Bounds on the spin states of ions of spin 1 and 3/2 joined by a ligand at 95°

The cluster has seven orbitals and nine electrons, with model parameters in eV:
- ion A: orbitals d₁ and d₂ at ε = −2.4; U = 4, J = 0.8
- ligand L: orbitals x and y at ε = −8; U = 4, J = 0.8
- ion B: orbitals d₁, d₂ and d₃ at ε = −4.8; U = 4, J = 0.8
Each atom has Σ εᵢnᵢ + U Σ nᵢ↑nᵢ↓, plus Kanamori's (U − 5J/2)nᵢnⱼ − 2J Sᵢ·Sⱼ + J(c†ᵢ↑c†ᵢ↓cⱼ↓cⱼ↑ + h.c.) for each pair of its orbitals. The hopping −t Σσ (c†ᵢσ cⱼσ + h.c.) has t = 0.59 for A(d₁)–L(x); t = −0.59 for B(d₁)–L(x); t = 0.54 for A(d₁)–L(y) and B(d₁)–L(y); t = −0.1 for A(d₁)–B(d₁).

E(S) is this finite model's lowest energy with total spin S, measured from −28.8 eV, the rounded minimum without hopping. Which spin is lowest, and how much of the Hilbert space does a proof need?

Bounds are rounded outwards (lower ones down, upper ones up, after a tiny safety margin that can shift even round values). Unless stated otherwise, differences and percentages come from the printed numbers.

Write n(s) for an atom with n electrons and spin s. The atomic multiplets used below are
- A: 1(1/2) at −2.4; 2(1) at −3.2; 2(0) at −1.6; 3(1/2) at 0.8
- L: 2(1) at −14.4; 2(0) at −12.8 and −11.2; 3(1/2) at −16; 4(0) at −16
- B: 2(1) at −8; 3(3/2) at −9.6; 3(1/2) at −7.2; 4(1) at −5.6; 4(0) at −4

Sort the states of spin S into classes by the multiplet on each atom. If a state's parts have lengths xₖ, then ⟨H⟩ ≥ Σ fₖxₖ² − 2Σ τₖₗxₖxₗ, where fₖ is class k's atomic energy and τₖₗ, for l < k, is the norm of the hopping between two classes. So this comparison matrix's lowest eigenvalue bounds E(S) from below. H also conserves the parity of the electron count in each of {A(d₁), L(x), L(y), B(d₁)}, A(d₂), B(d₂) and B(d₃), so each parity sector can have its own matrix, and E(S) is at least the least of their bounds. Numerically a lowest state lies in (even, odd, odd, odd) for S = 1/2, 3/2 and 5/2. There the matrix has 19 classes for S = 1/2, 14 classes for S = 3/2 and four classes for S = 5/2, of which the table lists the main ones.

class | A L B | f | τ to earlier rows, S = 1/2 | τ to earlier rows, S = 3/2 | τ to earlier rows, S = 5/2 | x² at the bound, S = 1/2 | true weight
1 | 2(1) 4(0) 3(3/2) | 0 | – | – | – | 0.897 | 0.931
2 | 2(0) 4(0) 3(3/2) | 1.6 | no such state | – | no such state | – | –
3 | 2(1) 4(0) 3(1/2) | 2.4 | – | – | no such state | 0.006 | <10⁻⁵
4 | 2(0) 4(0) 3(1/2) | 4 | – | no such state | no such state | 0.0001 | <10⁻⁵
5 | 2(1) 3(1/2) 4(1) | 4 | 0.800 to 1, 0.800 to 3 | 0.800 to 1, 0.800 to 3 | 0.800 to 1 | 0.048 | 0.034
6 | 3(1/2) 3(1/2) 3(3/2) | 4 | 0.800 to 1, 0.0577 to 5 | 0.800 to 1, 0.800 to 2, 0.100 to 5 | 0.800 to 1, 0.100 to 5 | 0.039 | 0.034
7 | 1(1/2) 4(0) 4(1) | 4.8 | 0.115 to 1, 0.0408 to 3, 0.0707 to 4, 0.980 to 5 | 0.0913 to 1, 0.0707 to 2, 0.0817 to 3, 0.980 to 5 | no such state | 0.004 | 0.0004
8 | 2(0) 3(1/2) 4(1) | 5.6 | 0.800 to 4, 0.0817 to 6, 0.566 to 7 | 0.800 to 2, 0.0817 to 6, 0.566 to 7 | no such state | 0.0003 | 0.00002
9 | 2(1) 3(1/2) 4(0) | 5.6 | 0.800 to 3 | 0.800 to 3 | no such state | 0.0001 | <10⁻⁵
10 | 3(1/2) 4(0) 2(1) | 5.6 | 0.115 to 1, 0.0408 to 3, 0.0707 to 4, 0.924 to 6 | 0.0913 to 1, 0.0707 to 2, 0.0817 to 3, 0.924 to 6 | no such state | 0.003 | 0.0003
11 | 3(1/2) 3(1/2) 3(1/2) | 6.4 | 0.800 to 3, 0.800 to 4, 0.100 to 5, 0.0577 to 8, 0.100 to 9, 0.653 to 10 | 0.800 to 3, 0.0817 to 5, 0.0577 to 8, 0.100 to 9, 0.653 to 10 | no such state | 0.0008 | 0.00002
12 | 3(1/2) 2(1) 4(1) | 9.6 | 0.800 to 5, 0.462 to 6, 0.693 to 8, 0.800 to 11 | 0.800 to 5, 0.800 to 6, 0.693 to 8, 0.653 to 11 | 0.800 to 5, 0.800 to 6 | 0.0009 | 0.0003
13 | 3(1/2) 2(0) 4(1) | 11.2 | 0.693 to 5, 0.653 to 6, 0.400 to 8, 0.462 to 11 | 0.693 to 5, 0.653 to 6, 0.400 to 8, 0.462 to 11 | no such state | 0.0007 | 0.0004
14 | 3(1/2) 2(0) 4(1) | 12.8 | 0.693 to 5, 0.653 to 6, 0.400 to 8, 0.462 to 11 | 0.693 to 5, 0.653 to 6, 0.400 to 8, 0.462 to 11 | no such state | 0.0005 | <10⁻⁵
the rest | … | … | … | … | … | 0.00006 | <0.0001

With their entries unrounded, the whole matrices' lowest eigenvalues are at least −0.36660, −0.38859 and −0.31326. Next, keep all states below a cut in f. Alone they give an upper bound. Keeping their coupling to the rest, whose own block is replaced by floors from its comparison matrix, gives a lower bound. For S = 1/2 the cuts keep 1, 6, 80, 225 and 394 of 490 states. The last row is a verified diagonalization, and the others took 1.8 s in all.

method | E(1/2) | E(3/2) | E(5/2)
classes by charge alone | ≥ −0.68892 | ≥ −0.68808 | ≥ −0.31743
classes by multiplet | ≥ −0.39152 | ≥ −0.43040 | ≥ −0.31743
classes by multiplet and parity | ≥ −0.36660 | ≥ −0.38859 | ≥ −0.31326
cut at 1 eV | [−0.367, 0.001] | [−0.389, 0.001] | [−0.314, 0.001]
cut at 3 eV | [−0.367, 0.001] | [−0.389, 0.001] | [−0.314, 0.001]
cut at 6 eV | [−0.30972, −0.30135] | [−0.30873, −0.30025] | [−0.30695, −0.29841]
cut at 10 eV | [−0.30919, −0.30430] | [−0.30835, −0.30529] | [−0.30695, −0.30694]
cut at 16 eV | [−0.30919, −0.30918] | [−0.30835, −0.30834] | [−0.30695, −0.30694]
all states | [−0.309187, −0.309186] | [−0.308347, −0.308346] | [−0.306945, −0.306944]

For S = 1/2 the multiplet bound in the sector shown misses the last row's upper end by 0.057414 eV, or 19% of |E(1/2)|, which measures the gain from hopping. Making the true state's couplings between classes all negative accounts for 3% of the unrounded slack; that part is interference around loops of classes. The ground state is a doublet, and the quartet is 0.839 to 0.841 meV higher. Given its upper bound, the rows down to the cut at 6 eV already exclude the other spins shown. Comparing the bounds by multiplet and parity with each other would wrongly favour S = 3/2. Successive intervals from S = 1/2 are in the ratio 1 : 1.67, where a Heisenberg coupling gives 1 : 5/3 and pure double exchange gives equal ones.

With every hopping scaled, the bound by multiplet and parity and a numerical eigenvector give these brackets.

factor | E(1/2) | E(3/2) | E(5/2) | width/|E(1/2)|
0.25 | [−0.02073, −0.02022] | [−0.02069, −0.02011] | [−0.02006, −0.01994] | 2.5%
0.5 | [−0.0852, −0.0800] | [−0.0861, −0.0797] | [−0.08003, −0.07914] | 6.5%
1.5 | [−0.908, −0.661] | [−1.001, −0.660] | [−0.678, −0.659] | 37%
2 | [−1.774, −1.109] | [−1.932, −1.109] | [−1.146, −1.109] | 60%